A donor in a parabolic well and a perpendicular magnetic field

The confinement has ω_z = 0.25, and B = 3 lies along z. In effective atomic units and without spin, H = ½(p + A)² + 0.03125z² − 1/r, with A = (−1.5y, 1.5x, 0). Enclose E, the lowest level with L_z = m = −3 and even parity under z → −z, in the 3D continuum.

Bounds, including intermediate ones, are rounded outwards (lower ones down, upper ones up). Gaps and percentages come from the printed numbers.

In this sector H = H₀ − 1/r with H₀ = ½p² + 1.125ρ² + 0.03125z² − 4.5, where ρ² = x² + y². Its transverse frequency is 1.5. Its spectrum in the sector starts at E₀ = 4·1.5 + 0.5·0.25 − 4.5 = 1.625.

Dropping the harmonic terms leaves the Coulomb level n = 4, so E ≥ −1/32 − 4.5. By the diamagnetic inequality, 0.275(p + A)² − 1/r ≥ −0.5/0.55. The rest of H is at least 0.7588, so E ≥ −0.1503. The tangent 1.125ρ² ≥ 4.4237 − 4.34875/ρ² turns |m| = 3 into 0.55 and n into 1.55, so dropping the well in z, E ≥ −0.2845. Giving 0.049p² to the attraction puts its level n = 4 at −0.03125/0.098. Then H₀ − 0.049p² starts at 6.125·√0.902 − 4.5 ≥ 1.3171. Together, E ≥ 0.9982. From above, the trial function r³ e^(−λr) with nℓ = 4f has ⟨H⟩ = 0.5λ² − 0.25λ − 4.5 + (1445/64)/λ², and λ = 2.7 gives E ≤ 1.5672.

To prove E ≥ ε, show that H − ε has no negative eigenvalue. For a share t of the kinetic energy, write H − ε = [t(p² + λ²)/2 − 1/r] + W. The bracket is diagonal in the Sturmians, which are Coulomb functions with the common exponent λ and ⟨1/r⟩ = 1. Its entries are tλn − 1, with n = radial nodes + ℓ + 1, so only the first few are negative. If W ≥ 0, then W ≥ WP(PWP)⁻¹PW for any projector P (Aronszajn), and with P on a few Sturmians that leaves a finite matrix. For one function φ, with w = ⟨s, Wφ⟩ on each Sturmian s, the determinant changes sign, so that one negative eigenvalue is lifted, if ⟨φ, Wφ⟩ + Σw²/(tλn − 1) < 0. Sturmians left out of a table have w = 0.

Take t = 0.0782, λ = 3 and ε = 1.027. Then H₀ − 0.0391p² starts at 6.125·√0.9218 − 4.5 ≥ 1.3806. That is at least ε + tλ²/2 = 1.3789, so W ≥ 0. For the single Sturmian φ with nℓ = 4f,
  Wφ = [11.0616/r − 10.027 + 1.125ρ² + 0.03125z²]φ.
The table has each operator's element between s and φ at λ = 1. By scaling, w is their sum with the weights −10.027/3 ≈ −3.3423, 1.125/3³ ≈ 0.041667 and 0.03125/3³ ≈ 0.0011574, plus 11.0616 for s = φ.
s (nℓ) | overlap | ρ² | z² | w | tλn − 1 | w²/(tλn − 1)
4f | 4 | 80 | 10 | 1.037 | −0.0616 | −17.46
5f | −√2 | −60√2 | −15√2/2 | 1.179 | 0.173 | 8.035
6f | 0 | 40 | 5 | 1.672 | 0.4076 | 6.859
6h | 0 | −8√5 | 8√5 | −0.7247 | 0.4076 | 1.288
7f | 0 | −4√30/3 | −√30/6 | −0.3053 | 0.6422 | 0.1451
7h | 0 | 4√15/3 | −4√15/3 | 0.2092 | 0.6422 | 0.06815
The last column and ⟨φ, Wφ⟩ = 1.037 add up to −0.028 < 0. That lifts the bracket's only negative entry, so E ≥ 1.027.

Now P takes all Sturmians with n ≤ N. The upper bound is Rayleigh–Ritz's in the same shells, with its own λ, and both are checked in interval arithmetic.
N | functions | λ | t | lower | upper | gap/binding | seconds, given λ
4 | 1 | 2.9 | 0.0811 | 1.026 | 1.57 | 0.97 | 0.01
5 | 2 | 3.5 | 0.064 | 1.033 | 1.34 | 0.55 | 0.009
6 | 4 | 3 | 0.0756 | 1.046 | 1.167 | 0.22 | 0.01
8 | 9 | 4 | 0.0511 | 1.056 | 1.092 | 0.065 | 0.01
10 | 16 | 4 | 0.0505 | 1.0636 | 1.0760 | 0.022 | 0.01
13 | 30 | 4 | 0.05029 | 1.06665 | 1.0682 | 0.0028 | 0.02
17 | 56 | 4 | 0.05027 | 1.066903 | 1.067013 | 2.0e-4 | 0.03
23 | 110 | 5 | 0.03579 | 1.0669273 | 1.06693275 | 9.8e-6 | 0.06
31 | 210 | 5 | 0.035 | 1.066931844 | 1.066931883 | 7.0e-8 | 0.06
λ and t are only roughly tuned in each row, so a row can do worse than an earlier bound. The binding energy obeys 0.558068117 ≤ E₀ − E ≤ 0.558068156, and relative gaps use its lower end. The earlier lower bounds fall short of the best upper one by 1000% (free atom), 218% (diamagnetic inequality), 242% (tangent), 12% (shared kinetic energy) and 7.2% (one-function projection). For a host like ZnSe (mass 0.16, permittivity 9) the energy unit is 53.8 meV, so this level lies about 30.0 meV below E₀ at 223 T.

Keeping only the lowest angular momenta, at N = 17 and the same λ, with t searched afresh:
max ℓ | its weight in ψ at N = 31 (uncertified) | lower | upper
3 | 0.8365 | 1.047 | 1.26
5 | 0.1307 | 1.0620 | 1.116
7 | 0.0262 | 1.0656 | 1.082
9 | 0.0053 | 1.06656 | 1.0711
11 | 0.0011 | 1.06683 | 1.0681

The best Ritz function's moments (uncertified), with the first trial's in brackets, are ⟨1/r⟩ ≈ 0.580 (0.675), ⟨ρ²⟩ ≈ 2.57 (2.74) and ⟨z²⟩ ≈ 1.23 (0.343).

Other levels, bounded the same way:
sector | level | lower | upper | level − E ≥ | ≤
m = 0, even in z | 1 | 0.35077 | 0.35080 | −0.71617 | −0.71613
m = 0, odd in z | 1 | 1.31403 | 1.31405 | 0.24709 | 0.24712
m = −1, even in z | 1 | 0.82594 | 0.82595 | −0.24100 | −0.24098

The sector's lowest level of H + gρ² is concave in g, and its slope is the mean ⟨ρ²⟩. So the chords between lower bounds at ±g and E ≤ 1.066931883 enclose that mean.
g | lower at g | lower at −g | mean ≥ | ≤
0.3 | 1.793195091 | 0.238205127 | 2.42 | 2.77
0.03 | 1.143507082 | 0.989354323 | 2.552 | 2.586
0.003 | 1.074633820 | 1.059219848 | 2.5673 | 2.5707
The magnetic moment is −dE/dB = 1.5 − 0.75⟨ρ²⟩, so it lies between −0.4281 and −0.4254.